A moment hierarchy for spins 1/2 on a trivalent cage of 2 quadrilaterals, 8 pentagons and 4 hexagons

All 24 sites have spin s = 1/2. H = Σ J Sᵢ·Sⱼ over 36 bonds:
J = 1 on the path 1–2–…–24, 1–9, 1–15, 2–7, 3–17, 4–19, 5–24, 6–12, 8–11, 10–14, 13–23, 16–22, 18–21, 20–24
It has 1.7×10⁷ states and 16 site symmetries. Enclose its ground-state energy E₀.

Bounds are rounded outwards (lower ones down, upper ones up). Gaps and percentages come from the printed bounds.

Luttinger–Tisza. As a matrix, J + diag(μ) ⪰ 0 for μ = 2.42 on {1,4,7…12,14,17…22,24} and 2.83 on {2,3,5,6,13,15,16,23}. Then H + ½Σ μSᵢ² is a sum of squares, and E₀ ≥ −½Σ μ s(s+1) = −½(16×2.42×0.75 + 8×2.83×0.75) ≥ −23.010. With s² instead, unentangled states have ⟨H⟩ ≥ −7.670.

Or split H into solvable pieces and their symmetry images, and add up the minima. S(A) sums the spins on the sites A:
  0.5 S₁·S(2,9,15) ≥ −0.5×(1/2)×(3/2 + 1) = −0.625 [8 images]
  0.5 S₂·S(1,3,7) ≥ −0.5×(1/2)×(3/2 + 1) = −0.625 [8 images]
  0.5 S₈·S(7,9,11) ≥ −0.5×(1/2)×(3/2 + 1) = −0.625 [8 images]
Pairs in several pieces get their full J: 2×0.5 = 1 on 1–2, 1–9, 2–3, 8–9 (and pairs equivalent by symmetry). So E₀ ≥ −8×0.625 − 8×0.625 − 8×0.625 = −15. Luttinger–Tisza's optimum would make 0.5 S₂·S(1,3,7) ≈ −1.06, below its minimum.

Singlets on 1–9, 2–7, 3–17, 4–5, 6–12, 8–11, 10–14, 13–23, 15–16, 18–19, 20–24, 21–22 give E₀ ≤ −12×0.75 = −9.

Matrix-product states of spin 0 keeping 10, 30, 100 and 300 multiplets (7 s) certify E₀ ≤ −12.239, −12.299, −12.302 and −12.302. From below, minimize ⟨H⟩ over moments that obey ⟨O†O⟩ ≥ 0 for O in a growing span of operators, and two commutator conditions that any ground state meets. Quadratics are Sᵢ·Sⱼ, Sᵢ×Sⱼ and the symmetric traceless tensors SᵢᵃSⱼᵇ. Gaps are relative to the best trial energy, −12.302:
  the identity and the 24 spins, which is Luttinger–Tisza with the best μ (29 moments, <0.1 s): E₀ ≥ −22.971, gap 87%
  + quadratics on the 36 bonds (170 moments, 0.2 s): E₀ ≥ −13.681, gap 11%
  + quadratics on 104 pairs within distance 2 (892 moments, 2 s): E₀ ≥ −13.232, gap 7.6%
  + quadratics on all 276 pairs (2199 moments, 21 s): E₀ ≥ −12.827, gap 4.3%
  + ⟨[H, Sᵢ·Sⱼ×Sₖ]⟩ = 0 (2199 moments, 21 s): E₀ ≥ −12.790, gap 4.0%
  + ⟨[O†, [H, O]]⟩ ≥ 0 (2199 moments, 60 s): E₀ ≥ −12.704, gap 3.3%
  + Sᵢ(Sⱼ·Sₖ) and Sᵢ·Sⱼ×Sₖ on connected sites (4074 moments, 95 s): E₀ ≥ −12.419, gap 0.95%
So −0.5175 ≤ E₀/24 ≤ −0.5125. Entanglement gains at least −7.67 + 12.302 = 4.632, and the enclosure's width, 0.117, is 2.5% of that.

The quadratics gain 10.144 in reaching −12.827. That bound falls to −13.121 (3% of the gain lost) without Sᵢ·Sⱼ, falls to −13.147 (3% of the gain lost) without Sᵢ×Sⱼ and falls to −12.843 (under 1% of the gain lost) without the tensors.

Uncertified mean ⟨Sᵢ·Sⱼ⟩ in the last relaxation (trial state in brackets), for 108 of the 276 pairs:
  distance 1: −0.399 (−0.406) on 16 pairs like 1–2, −0.142 (−0.097) on 8 pairs like 1–9, −0.316 (−0.302) on 4 pairs like 2–3, −0.455 (−0.477) on 8 pairs like 8–9
  distance 2: 0.174 (0.177) on 16 pairs like 1–3, 0.160 (0.175) on 8 pairs like 1–7, 0.063 (0.062) on 16 pairs like 1–8
  distance 3: −0.155 (−0.174) on 8 pairs like 1–4
  distance 4: 0.122 (0.132) on 16 pairs like 1–5
  distance 5: 0.001 (−0.005) on 8 pairs like 1–20
The pieces' gap of 22% arises as the trial state's unrounded correlations give 0.5 S₁·S(2,9,15) ≈ −0.45 against −0.625, 0.5 S₂·S(1,3,7) ≈ −0.56 against −0.625 and 0.5 S₈·S(7,9,11) ≈ −0.53 against −0.625.

With ⟨H⟩ at most the trial energy, quadratics and commutators certify that in any ground state ⟨Sᵢ·Sⱼ⟩, averaged over the 8 pairs like 1–9, is in [−0.451, −0.061], out of [−0.75, 0.25]. Likewise S(S+1) ≤ 4.4, so the total spin is at most 1.